Hydrogen in a hard sphere with a square-planar field and an electric field

In atomic units and without spin, H = ½p² − 1/r + 0.1(x⁴ − 6x²y² + y⁴) + 0.9z in the continuum ball r < 2, with ψ = 0 at its wall. Enclose E, the lowest level with L_z ≡ 0 mod 4 and even parity in y. Levels are counted within that sector.

Bounds are rounded outwards (lower ones and floors down, upper ones up). Gaps come from the printed numbers.

Split off U = 0.1(x⁴ − 6x²y² + y⁴) + 0.9z, which is at least −1.6 − 1.8 = −3.4 in the ball. The rest separates, and local energies bound its first levels:
level | orbital (m) | at least | with U = −3.4
1 | 1s | −0.126 | −3.526
2 | 2p (0) | 1.576 | −1.824
3 | 3d (0) | 3.327 | −0.073
4 | 2s | 3.327 | −0.073
5 | 4f (0) | 5.342 | 1.942

Try f = (2 − r)Y(0, 0), where Y(ℓ, m) are normalized spherical harmonics with Condon–Shortley signs, taken real and going as cos mφ.
  (x⁴ − 6x²y² + y⁴)Y(0, 0) = r⁴[(8√35/105)Y(4, 4)], and ⟨r⁴⟩ = 40/21.
  zY(0, 0) = r[(√3/3)Y(1, 0)], and ⟨r⟩ = 1.
With ⟨½p²⟩ = 5/4 and ⟨1/r⟩ = 5/4, E ≤ 1.25 − 1.25 ≤ 0.000, and the variance is 0.9518. Temple's bound E ≥ ⟨H⟩ − variance/(ρ − ⟨H⟩) needs a floor ρ under level 2 but above ⟨H⟩, and −1.824 is too low.

To raise it, replace U by sU − 3.4(1 − s), so that every level rises with s. A floor ρ for one level then stays valid at larger s. There, each negative root of (H − ρ)v = μ(H − ρ)²v in a basis gives a floor ρ + 1/μ for one of the levels below (Lehmann). With 184 polynomials, and each s chosen beforehand from their Ritz values:
s | floor used | new floors, from level 1 | seconds, given the matrices
0.55 | 1.942 for level 5 | −1.698, 0.011, 1.767, 1.817 | 0.01
1 | 1.767 for level 3 | −0.265, 1.468 | 0.01
With ρ = 1.468 as the floor for level 2, the single function f gives E ≥ 0.0000 − 0.9518/1.468 ≥ −0.65. Four orthogonal functions, each normalized, do better:
function | row of H | row of H² | coefficient
(2 − r)Y(0, 0) | 0, 0.6614, 0.5555, 0 | 0.9518, 3.5388, 1.2151, 0.8875 | 30
(2 − r)(r − 1)Y(0, 0) | 0.6614, 3.5000, 0.3674, 0.4743 | 3.5388, 20.5323, 2.8475, 6.0479 | −5
r(2 − r)Y(1, 0) | 0.5555, 0.3674, 1.7500, 0.9682 | 1.2151, 2.8475, 6.0709, 15.3001 | −6
r(2 − r)(r − 5/4)Y(1, 0) | 0, 0.4743, 0.9682, 7.0500 | 0.8875, 6.0479, 15.3001, 84.9372 | 1
That mixture has ⟨H⟩ ≈ −235.1674/962 ≈ −0.2445, ⟨H²⟩ ≈ 154.3609/962 ≈ 0.1605 and variance 0.101, so −0.304 ≤ E ≤ −0.244.

Lehmann's lower bound is Temple's for the best mixture. Here it and Ritz's upper bound use polynomials in r, x, y and z that vanish at the wall, and Δ ≈ 1.73 is the distance to level 2.
degree | functions | Lehmann from 1.468 | Ritz | gap/Δ | seconds, given the matrices
1 | 1 | −0.65 | 0.01 | 0.38 | 0.004
2 | 3 | −0.316 | −0.240 | 0.044 | 0.004
3 | 6 | −0.2693 | −0.2614 | 0.0046 | 0.004
4 | 10 | −0.2686 | −0.2628 | 0.0034 | 0.004
5 | 16 | −0.2663 | −0.2637 | 0.0015 | 0.004
7 | 34 | −0.264014 | −0.264002 | 6.9e-6 | 0.005
9 | 61 | −0.2640063 | −0.2640031 | 1.8e-6 | 0.006
11 | 100 | −0.264003320 | −0.264003309 | 6.4e-9 | 0.01
The first floor, −1.824, is below E itself.

The best function has ⟨x⁴ − 6x²y² + y⁴⟩ ≈ −0.0231 (f has 0) and ⟨z⟩ ≈ −0.304 (f has 0), and its largest weights are 0.9238 on Y(0, 0), 0.0742 on Y(1, 0), 0.0018 on Y(2, 0), 1.4e-4 on Y(4, 4) and 2.0e-5 on Y(3, 0) (uncertified).

Scaling the applied fields:
factor | steps in s | level 2's floor before | after | lower | upper
0.1 | 1 | 1.236 | 1.574 | −0.12640 | −0.12639
0.3 | 1 | 0.556 | 1.565 | −0.13759 | −0.13758
0.7 | 2 | −0.804 | 1.521 | −0.19337 | −0.19336
1 | 2 | −1.824 | 1.468 | −0.26401 | −0.26400
1.3 | 4 | −2.844 | 1.401 | −0.35866 | −0.35865